The equation of state of the t–J model on a chain with triangles, hexagons and five sites per cell

Spin-½ electrons move on an infinite one-dimensional lattice with sites A, B, C, D and E in each cell, and the operators c are projected so that no site is doubly occupied. Each cell's bonds, with the far end's cell offset in brackets, are of four types:
  α: A–B, B–C
  β: A–C
  γ: B–D, B–E
  δ: C–D(1), E–A(1)
Coordination numbers are 3 for A and C, 4 for B, and 2 for D and E.

  H = Σ_bonds [−t T_ij + J(S_i·S_j − (1/4) n_i n_j)],

with T_ij = Σ_σ (c†_iσ c_jσ + h.c.), n_i = n_i↑ + n_i↓ and S_i the spin at i. Here t = 1 and J = 2. Let e(n) be the ground-state energy per site at n electrons per site. What do bounds on it prove about the chemical potential, the charge gap at n = 2/5 and phase separation?

Bounds are rounded outwards (lower ones down, upper ones up). Percentages come from the printed numbers.

Lower bounds come from Anderson's argument. In a symmetry-averaged state equivalent terms have equal means, so one cell of H − μ Σ n_i has the same mean as any cluster operator h with the same total coefficient for each type of term. That mean is at least the lowest level of h over all particle numbers. The equivalent sites are A ~ C and D ~ E. The coefficients are optimized on the sites A0 B0 C0 B1 D1, and then on A0 B0 C0 D0 E0 A1 B1 C1 D1 E1, there with T_ij and S_i·S_j allowed on further pairs, in 4 s a point. Sites are named by position, so B1 is site B of cell 1. Upper bounds are from matrix-product states of bond dimension up to 56. The gap between the two is given relative to the energy that the upper bound gains over uncorrelated sites, filled at random.

At n = 2/5, with sites numbered from 1 as listed, the coefficients on five sites, at μ = −1.93, round to
  h = −0.25 T_12 − 1.75 T_23 − T_13 − 2 T_45 − 2 T_35 + 0.57 S_1·S_2 + 3.43 S_2·S_3 + 2 S_1·S_3 + 4 S_4·S_5 + 4 S_3·S_5 − 0.04 n_1 n_2 − 0.96 n_2 n_3 − 0.5 n_1 n_3 − n_4 n_5 − n_3 n_5 + 0.4 n_1 + 3.46 n_3 + 1.11 n_2 + 0.82 n_4 + 3.86 n_5.
With 0, 1, 2, … electrons the lowest levels are about 0.00, −0.89, −1.780, −1.778, −1.38, −0.08. The proved minimum gives e ≥ [−1.7796 − 1.93 × 2]/5 ≥ −1.1280. A separate certificate, not shown, has less rounded coefficients, and its own minimum over all particle numbers gives −1.1279.

The table's other lower bounds, including all those on 10 sites, come from separate certificates that are not shown. Unless stated otherwise, what follows uses the better lower bound in each row. Each certificate holds at every density, as a line of slope μ below e(n).
n | lower bound, 5 sites | lower bound, 10 sites | upper bound | uncorrelated sites | gap | the better bound's line
1/10 | −0.2936 | −0.2936 | −0.2896 | −0.0070 | 1.4% | −0.0001 − 2.935n
1/5 | −0.5857 | −0.5843 | −0.5591 | −0.0280 | 4.7% | −0.0731 − 2.556n
3/10 | −0.8743 | −0.8118 | −0.7956 | −0.0630 | 2.2% | −0.1584 − 2.178n
2/5 | −1.1279 | −1.0241 | −1.0078 | −0.1120 | 1.8% | −0.1949 − 2.073n
1/2 | −1.3157 | −1.1879 | −1.1417 | −0.1750 | 4.8% | −0.4689 − 1.438n
3/5 | −1.4823 | −1.3286 | −1.2710 | −0.2520 | 5.7% | −0.524 − 1.341n
4/5 | −1.7736 | −1.5417 | −1.4928 | −0.4480 | 4.7% | −0.8513 − 0.863n
Exactly, e(0) = 0.

Since e is convex, its slopes on either side of n lie between those of any chords to a lower and a higher density. The best chords give:
  n = 1/10: μ ≥ (−0.2936 − 0)/0.1 ≥ −2.94 and μ ≤ (−0.5591 + 0.2936)/0.1 ≤ −2.65
  n = 1/5: μ ≥ (−0.5843 − 0)/0.2 ≥ −2.93 and μ ≤ (−1.0078 + 0.5843)/0.2 ≤ −2.11
  n = 3/10: μ ≥ (−0.8118 + 0.5591)/0.1 ≥ −2.53 and μ ≤ (−1.0078 + 0.8118)/0.1 ≤ −1.96
  n = 2/5: μ ≥ (−1.0241 + 0.7956)/0.1 ≥ −2.29 and μ ≤ (−1.2710 + 1.0241)/0.2 ≤ −1.23
  n = 1/2: μ ≥ (−1.1879 + 1.0078)/0.1 ≥ −1.81 and μ ≤ (−1.4928 + 1.1879)/0.3 ≤ −1.01
  n = 3/5: μ ≥ (−1.3286 + 1.0078)/0.2 ≥ −1.61 and μ ≤ (−1.4928 + 1.3286)/0.2 ≤ −0.82
  n = 4/5: μ ≥ (−1.5417 + 1.1417)/0.3 ≥ −1.34
The charge gap at n = 2/5, the jump of the slope, is at most −1.23 + 2.29 = 1.06. Chords cannot show that it is positive.

If two densities coexist, e is linear between them. That rules out these pairs, and any that enclose them:
  1/10 and 3/10: mixed with weights 1/2 and 1/2, they have energy at least −0.5527, but e(1/5) ≤ −0.5591;
  3/10 and 1/2: mixed with weights 1/2 and 1/2, they have energy at least −0.9999, but e(2/5) ≤ −1.0078.

At a given μ the density minimizes e − μn. A line a + sn and a trial value Φ of e − μn then require a + (s − μ)n ≤ Φ.
  At μ = −2.5 the state with n = 1/5 reaches −0.0591, so n ≥ (−0.0591 + 0.0001)/(−2.935 + 2.5) ≥ 0.13 and n ≤ (−0.0591 + 0.1584)/(−2.178 + 2.5) ≤ 0.31.
  At μ = −2.1 the state with n = 2/5 reaches −0.1678, so n ≥ (−0.1678 + 0.0731)/(−2.556 + 2.1) ≥ 0.20 and n ≤ (−0.1678 + 0.4689)/(−1.438 + 2.1) ≤ 0.46.
  At μ = −1.7 the state with n = 2/5 reaches −0.3278, so n ≥ (−0.3278 + 0.1949)/(−2.073 + 1.7) ≥ 0.35 and n ≤ (−0.3278 + 0.4689)/(−1.438 + 1.7) ≤ 0.54.
  At μ = −1.3 the state with n = 1/2 reaches −0.4917, so n ≥ (−0.4917 + 0.1949)/(−2.073 + 1.3) ≥ 0.38 and n ≤ (−0.4917 + 0.8513)/(−0.863 + 1.3) ≤ 0.83.